A sum of squares for a Heisenberg magnet on a graph of seven sites and nine bonds

Site i has spin sᵢ and spin vector Sᵢ (ħ = 1). Enclose the lowest eigenvalue E₀ of
  (a) H = S₁·S₂ + 3S₁·S₃ + 3S₂·S₃ + 3S₃·S₄ + S₃·S₅ + S₃·S₆ + 3S₃·S₇ + S₄·S₇ + 2S₅·S₆, with all spins 1/2
  (b) H = S₁·S₂ + 2S₁·S₃ + 2S₂·S₃ + 2S₃·S₄ + 2S₃·S₅ + 2S₃·S₆ + 2S₃·S₇ + S₄·S₇ + S₅·S₆, with all spins 1/2

(a) The aim is to write the energy as a constant plus squares A†A, whose means cannot be negative. Write [i j] for 4Sᵢ·Sⱼ. For spins ½, [i j]² = 3 − 2[i j] and [i j][j k] + [j k][i j] = 2[i k]. H is unchanged by the site permutations (1 4 2 7), (1 2) and (5 6). Average the ground state over the group that these generate, and write ≃ between operators that then have equal means. Let K = 4H ≃ 2[1 2] + 12[1 3] + 2[3 5] + 2[5 6], and take
  A₁ = 3 + [3 5] + [3 6] + [5 6]
    A₁² = 18 + 6[3 5] + 6[3 6] + 6[5 6] ≃ 18 + 12[3 5] + 6[5 6]
  A₂ = 2 + [1 2] − [1 4] − [2 4]
    A₂² = 13 + 4[1 2] − 8[1 4] − 8[2 4] ≃ 13 + 4[1 2] − 16[1 4]
  A₃ = 11 + 2[1 3] + 2[2 3] + 2[3 4] + 2[3 7]
    A₃² = 169 + 36[1 3] + 36[2 3] + 36[3 4] + 36[3 7] + 8[1 2] + 8[1 4] + 8[1 7] + 8[2 4] + 8[2 7] + 8[4 7] ≃ 169 + 144[1 3] + 16[1 2] + 32[1 4]
Let W = 2A₁² + 2A₂² + A₃², and compare it with the energy term by term:
operator | coefficient in W | in 12K
[1 2] | 2·4 + 16 = 24 | 24
[1 3] | 144 | 144
[3 5] | 2·12 = 24 | 24
[5 6] | 2·6 = 12 | 24
[1 4] | 2·(−16) + 32 = 0 | 0
1 | 2·18 + 2·13 + 169 = 231 | 0
So 12K ≃ W − 231 + 12[5 6]. As ⟨W⟩ ≥ 0 and each bracket is −3 or 1, 4E₀ ≥ (−231 − 36)/12 = −89/4 = −22.25.

For an upper bound, take the state with
  S₁ + S₂ + S₄ + S₇ (spin 2) and S₃ coupled to spin 3/2 up, with scalar product −3/2 and ⟨S₁ᶻ⟩ = ⟨S₂ᶻ⟩ = ⟨S₄ᶻ⟩ = ⟨S₇ᶻ⟩ = 9/20, ⟨S₃ᶻ⟩ = −3/10
  the singlet S₅·S₆ = −3/4
In a group of sites at its largest spin p, Sᵢ acts as sᵢ/p times the group's spin, and an inner bond gives sᵢsⱼ. The moments follow from a rule: if spins p and q are coupled to total spin S with Sᶻ = S, the first has the mean z component [S(S+1) + p(p+1) − q(q+1)]/(2S + 2). A bond between separate factors of the state gives ⟨Sᵢᶻ⟩⟨Sⱼᶻ⟩. This gives ⟨H⟩ = 1/4 + 3·(−3/8) + 3·(−3/8) + 3·(−3/8) + 3·(−3/8) + 1/4 + 2·(−3/4) = −11/2 = −5.5.

Hence −5.5625 ≤ E₀ ≤ −5.5, a gap of 1.1% of the trial energy's depth below the spectrum's mean (at 0). Numerically (uncertified) E₀ ≈ −5.5000, so the lower bound has all of the slack.

(b) H is unchanged by the site permutations (1 4 5 2 7 6), (1 2) and (1 4 2 7). Average the ground state over the group that these generate, and write ≃ between operators that then have equal means. Let K = 4H ≃ 3[1 2] + 12[1 3], and take
  A₁ = 5 + [1 3] + [2 3] + [3 4] + [3 5] + [3 6] + [3 7]
    A₁² = 43 + 8[1 3] + 8[2 3] + 8[3 4] + 8[3 5] + 8[3 6] + 8[3 7] + 2[1 2] + 2[1 4] + 2[1 5] + 2[1 6] + 2[1 7] + 2[2 4] + 2[2 5] + 2[2 6] + 2[2 7] + 2[4 5] + 2[4 6] + 2[4 7] + 2[5 6] + 2[5 7] + 2[6 7] ≃ 43 + 48[1 3] + 6[1 2] + 24[1 4]
  A₂ = 3 + [1 2] − 2[1 6] − 2[2 6]
    A₂² = 36 + 12[1 2] − 24[1 6] − 24[2 6] ≃ 36 + 12[1 2] − 48[1 4]
Let W = 2A₁² + A₂²:
operator | in W | in 8K
[1 2] | 2·6 + 12 = 24 | 24
[1 3] | 2·48 = 96 | 96
[1 4] | 2·24 − 48 = 0 | 0
1 | 2·43 + 36 = 122 | 0
So 8K ≃ W − 122. As ⟨W⟩ ≥ 0, 4E₀ ≥ −61/4 = −15.25.

For an upper bound, take the state with
  S₄ + S₇ (spin 1) and S₃ coupled to spin 1/2 up, with scalar product −1 and ⟨S₃ᶻ⟩ = −1/6, ⟨S₄ᶻ⟩ = ⟨S₇ᶻ⟩ = 1/3
  the singlets S₁·S₂ = S₅·S₆ = −3/4
This gives ⟨H⟩ = −3/4 + 2·(−1/2) + 2·(−1/2) + 1/4 − 3/4 = −13/4 = −3.25.

Hence −3.8125 ≤ E₀ ≤ −3.25, a gap of 17% of the trial energy's depth below the spectrum's mean (at 0). Numerically E₀ ≈ −3.2500, so the lower bound has all of the slack.